Onsager's bound for Tc²⁵⁺

In atomic units and in the continuum, 18 electrons around a fixed charge 43 have H = Σ (pᵢ²/2 − 43/rᵢ) + Σ 1/rᵢⱼ, with 153 pairs. Bound the lowest energy E.

Final and intermediate bounds are rounded outwards (lower ones down, upper ones up), with their coefficients rounded in the safe direction. Gaps and percentages come from the printed numbers.

1. Bare shells. The repulsion is positive and can be dropped. The levels −1849/(2n²), with 2n² places each, fill as 2, 8, 8, so E ≥ −(1849/2)·(2 + 8/4 + 8/9) = −40678/9 ≥ −4520.

2. Screened shells. Let v = δ/(e^(δr) − 1). Lowering the centrifugal 1/r² to v² + δv makes −43v solvable (Eckart), with levels −(43/n − nδ/2)²/2 for all ℓ < n. Once n²δ ≥ 86 a level counts as 0, which is higher. Their filled sum is at least
S = −(43 − δ/2)² − 4(43/2 − δ)² − 4(43/3 − 3δ/2)² = −40678/9 + 387δ − 53δ²/4.
A cloud with potential Q(1/r − v) turns p²/2 − 43/r into Q/43 of the screened operator plus 1 − Q/43 of the bare one, and each is filled separately.

3. Onsager's inequality. The kernel (1 − e^(−μr))/r < 1/r is positive definite, and completing its square about a potential u(r)/r with u(0) = 0 gives Σ 1/rᵢⱼ ≥ Σ u(rᵢ)/rᵢ − ½∫(u′² + u″²/μ²)dr − 9μ. For u = Q(1 − rv) the integral term is Q²(δ + δ³/(5μ²))(15 − π²)/36, and (15 − π²)/36 < 1/7. The best μ/δ is near (2Q²/315)^(1/3). Here and below, the rows show the best Q from a scan of integers, and a few others.
Q = 9, μ = 0.8δ: E ≥ (9/43)S − (34/43)·4520 − (81/7 + 81/(35·0.8²) + 18·0.8/2)δ ≥ −4520 + 58.61δ − 2.774δ², at least −4211 for δ = 11.
Q = 13, μ = δ: E ≥ (13/43)S − (30/43)·4520 − (169/7 + 169/(35·1²) + 18·1/2)δ ≥ −4520 + 79.02δ − 4.006δ², at least −4131 for δ = 9.9.
Q = 18, μ = 1.3δ: E ≥ (18/43)S − (25/43)·4520 − (324/7 + 324/(35·1.3²) + 18·1.3/2)δ ≥ −4520 + 98.53δ − 5.547δ², at least −4083 for δ = 8.9.
Q = 20, μ = 1.4δ: E ≥ (20/43)S − (23/43)·4520 − (400/7 + 400/(35·1.4²) + 18·1.4/2)δ ≥ −4520 + 104.4δ − 6.163δ², at least −4078 for δ = 8.5.

4. A trial state. For this bound, take the filling 1s² 2p⁶ 2s² 3d⁸, which needn't be the atom's own. Average over determinants and drop exchange. By Newton's theorem each pair repels by at most ⟨1/r⟩ of its later member, so each subshell sees a point charge Z* and can be hydrogenic. Within a nodeless one there is a further factor 1 − C(4n, 2n)/16ⁿ, at most 5/8 for 1s, 0.73 for 2p and 0.78 for 3d. Some combination of hydrogenic 1s and 2s is orthogonal to the 1s already chosen, and serves as 2s with energy at most −Z*²/8.
1s²: Z* = 43 − 5/16 = 42.6875, energy −2·42.6875²/2 ≤ −1822
2p⁶: Z* = 43 − 2 − 2.5·0.73 = 39.175, energy −6·39.175²/8 ≤ −1151
2s²: Z* = 43 − 8 − 0.5 = 34.5, energy −2·34.5²/8 ≤ −297
3d⁸: Z* = 43 − 10 − 3.5·0.78 = 30.27, energy −8·30.27²/18 ≤ −407
The sum gives E ≤ −3677.

Result: −4078 ≤ E ≤ −3677. Relative to the trial state's total binding, 3677, the gaps are 22.9% (no repulsion) and 10.9% (Onsager). Screening with Q = 20 closes 52.4% of the first gap.

Uncertified slack: at Q = 20 and δ = 8.5 the true one-particle levels are 1s² −843.7, 2s² −162.6, 2p⁶ −160.0, 3s² −52.2, 3p⁶ −50.3. They sum to about −3379, against (20/43)S − (23/43)·4520 ≈ −3435, so step 2 loses 56. A numerical mean field with exchange gives −3803, which is 126 below the trial bound. That leaves 219 of the gap 401 to Onsager's step and that estimate's own error.

Rescaling step 1 shows that a state with kinetic energy T has a nuclear attraction of at most 2√(4520T). In the state of energy E, T = −E ≥ 3677 by the virial theorem, and the repulsion is the attraction less 2T. That falls with T here, so ⟨Σ 1/rᵢⱼ⟩ ≤ 2√(4520·3677) − 2·3677 ≤ 800.

Second case. Onsager's bound for Sm⁴⁴⁺. 18 electrons around a fixed charge 62 have H = Σ (pᵢ²/2 − 62/rᵢ) + Σ 1/rᵢⱼ, with 153 pairs.

1. Bare shells. The levels −1922/n², with 2n² places each, fill as 2, 8, 8, so E ≥ −1922·(2 + 8/4 + 8/9) = −84568/9 ≥ −9397.

2. Screened shells. Their filled sum is at least
S = −(62 − δ/2)² − 4(31 − δ)² − 4(62/3 − 3δ/2)² = −84568/9 + 558δ − 53δ²/4.

3. One kernel for everything. The kernel w = 1/r − v has a positive Fourier transform (Mathieu's inequality), and w(0) = δ/2. So the w-energy of 18 unit charges and a central −Q, self-energies included, isn't negative: Σ 1/rᵢⱼ ≥ QΣ w(rᵢ) − (18 + Q²)δ/4.
Q = 9: E ≥ (9/62)S − (53/62)·9397 − (18/4 + 81/4)δ ≥ −9397 + 56.25δ − 1.924δ², at least −8987 for δ = 15.
Q = 12: E ≥ (6/31)S − (25/31)·9397 − (18/4 + 144/4)δ ≥ −9397 + 67.5δ − 2.565δ², at least −8953 for δ = 13.
Q = 18: E ≥ (9/31)S − (22/31)·9397 − (18/4 + 324/4)δ ≥ −9397 + 76.5δ − 3.847δ², at least −9017 for δ = 9.9.

4. Onsager's inequality. The kernel (1 − e^(−μr))/r < 1/r is positive definite, and completing its square about a potential u(r)/r with u(0) = 0 gives Σ 1/rᵢⱼ ≥ Σ u(rᵢ)/rᵢ − ½∫(u′² + u″²/μ²)dr − 9μ. The best μ/δ is near (2Q²/315)^(1/3).
Q = 9, μ = 0.8δ: E ≥ (9/62)S − (53/62)·9397 − (81/7 + 81/(35·0.8²) + 18·0.8/2)δ ≥ −9397 + 58.61δ − 1.924δ², at least −8951 for δ = 15.
Q = 13, μ = δ: E ≥ (13/62)S − (49/62)·9397 − (169/7 + 169/(35·1²) + 18·1/2)δ ≥ −9397 + 79.02δ − 2.779δ², at least −8836 for δ = 14.
Q = 18, μ = 1.3δ: E ≥ (9/31)S − (22/31)·9397 − (324/7 + 324/(35·1.3²) + 18·1.3/2)δ ≥ −9397 + 98.53δ − 3.847δ², at least −8767 for δ = 13.
Q = 20, μ = 1.4δ: E ≥ (10/31)S − (21/31)·9397 − (400/7 + 400/(35·1.4²) + 18·1.4/2)δ ≥ −9397 + 104.4δ − 4.275δ², at least −8760 for δ = 12.

5. A trial state.
1s²: Z* = 62 − 5/16 = 61.6875, energy −2·61.6875²/2 ≤ −3805
2p⁶: Z* = 62 − 2 − 2.5·0.73 = 58.175, energy −6·58.175²/8 ≤ −2538
2s²: Z* = 62 − 8 − 0.5 = 53.5, energy −2·53.5²/8 ≤ −715
3d⁸: Z* = 62 − 10 − 3.5·0.78 = 49.27, energy −8·49.27²/18 ≤ −1078
The sum gives E ≤ −8136.

Result: −8760 ≤ E ≤ −8136. Relative to the trial state's total binding, 8136, the gaps are 15.5% (no repulsion), 10.0% (Onsager, one kernel) and 7.7% (Onsager). Screening with Q = 20 closes 50.5% of the first gap.

Uncertified slack: at Q = 20 and δ = 12 the true one-particle levels are 1s² −1807.8, 2s² −383.2, 2p⁶ −379.6, 3s² −140.7, 3p⁶ −138.0. They sum to about −7769, against (10/31)S − (21/31)·9397 ≈ −7852, so step 2 loses 83. A numerical mean field with exchange gives −8338, which is 202 below the trial bound. That leaves 339 of the gap 624 to Onsager's step and that estimate's own error.

Third case. Onsager's bound for Sg⁸⁸⁺. 18 electrons around a fixed charge 106 have H = Σ (pᵢ²/2 − 106/rᵢ) + Σ 1/rᵢⱼ, with 153 pairs.

1. Bare shells. The levels −5618/n², with 2n² places each, fill as 2, 8, 8, so E ≥ −5618·(2 + 8/4 + 8/9) = −247192/9 ≥ −27466.

2. Screened shells. Their filled sum is at least
S = −(106 − δ/2)² − 4(53 − δ)² − 4(106/3 − 3δ/2)² = −247192/9 + 954δ − 53δ²/4.

3. One kernel for everything.
Q = 9: E ≥ (9/106)S − (97/106)·27466 − (18/4 + 81/4)δ ≥ −27466 + 56.25δ − 1.125δ², at least −26763 for δ = 25.
Q = 12: E ≥ (6/53)S − (47/53)·27466 − (18/4 + 144/4)δ ≥ −27466 + 67.5δ − 1.5δ², at least −26707 for δ = 22.
Q = 18: E ≥ (9/53)S − (44/53)·27466 − (18/4 + 324/4)δ ≥ −27466 + 76.5δ − 2.25δ², at least −26816 for δ = 17.

4. Onsager's inequality. The kernel (1 − e^(−μr))/r < 1/r is positive definite, and completing its square about a potential u(r)/r with u(0) = 0 gives Σ 1/rᵢⱼ ≥ Σ u(rᵢ)/rᵢ − ½∫(u′² + u″²/μ²)dr − 9μ. The best μ/δ is near (2Q²/315)^(1/3).
Q = 9, μ = 0.8δ: E ≥ (9/106)S − (97/106)·27466 − (81/7 + 81/(35·0.8²) + 18·0.8/2)δ ≥ −27466 + 58.61δ − 1.125δ², at least −26703 for δ = 26.
Q = 13, μ = δ: E ≥ (13/106)S − (93/106)·27466 − (169/7 + 169/(35·1²) + 18·1/2)δ ≥ −27466 + 79.02δ − 1.625δ², at least −26506 for δ = 24.
Q = 18, μ = 1.3δ: E ≥ (9/53)S − (44/53)·27466 − (324/7 + 324/(35·1.3²) + 18·1.3/2)δ ≥ −27466 + 98.53δ − 2.25δ², at least −26388 for δ = 22.
Q = 20, μ = 1.4δ: E ≥ (10/53)S − (43/53)·27466 − (400/7 + 400/(35·1.4²) + 18·1.4/2)δ ≥ −27466 + 104.4δ − 2.5δ², at least −26377 for δ = 21.

5. A trial state.
1s²: Z* = 106 − 5/16 = 105.6875, energy −2·105.6875²/2 ≤ −11169
2p⁶: Z* = 106 − 2 − 2.5·0.73 = 102.175, energy −6·102.175²/8 ≤ −7829
2s²: Z* = 106 − 8 − 0.5 = 97.5, energy −2·97.5²/8 ≤ −2376
3d⁸: Z* = 106 − 10 − 3.5·0.78 = 93.27, energy −8·93.27²/18 ≤ −3866
The sum gives E ≤ −25240.

Result: −26377 ≤ E ≤ −25240. Relative to the trial state's total binding, 25240, the gaps are 8.8% (no repulsion), 5.8% (Onsager, one kernel) and 4.5% (Onsager). Screening with Q = 20 closes 48.9% of the first gap.

Uncertified slack: at Q = 20 and δ = 21 the true one-particle levels are 1s² −5418.4, 2s² −1234.9, 2p⁶ −1228.5, 3s² −497.2, 3p⁶ −492.2. They sum to about −24625, against (10/53)S − (43/53)·27466 ≈ −24788, so step 2 loses 163. A numerical mean field with exchange gives −25616, which is 376 below the trial bound. That leaves 598 of the gap 1137 to Onsager's step and that estimate's own error.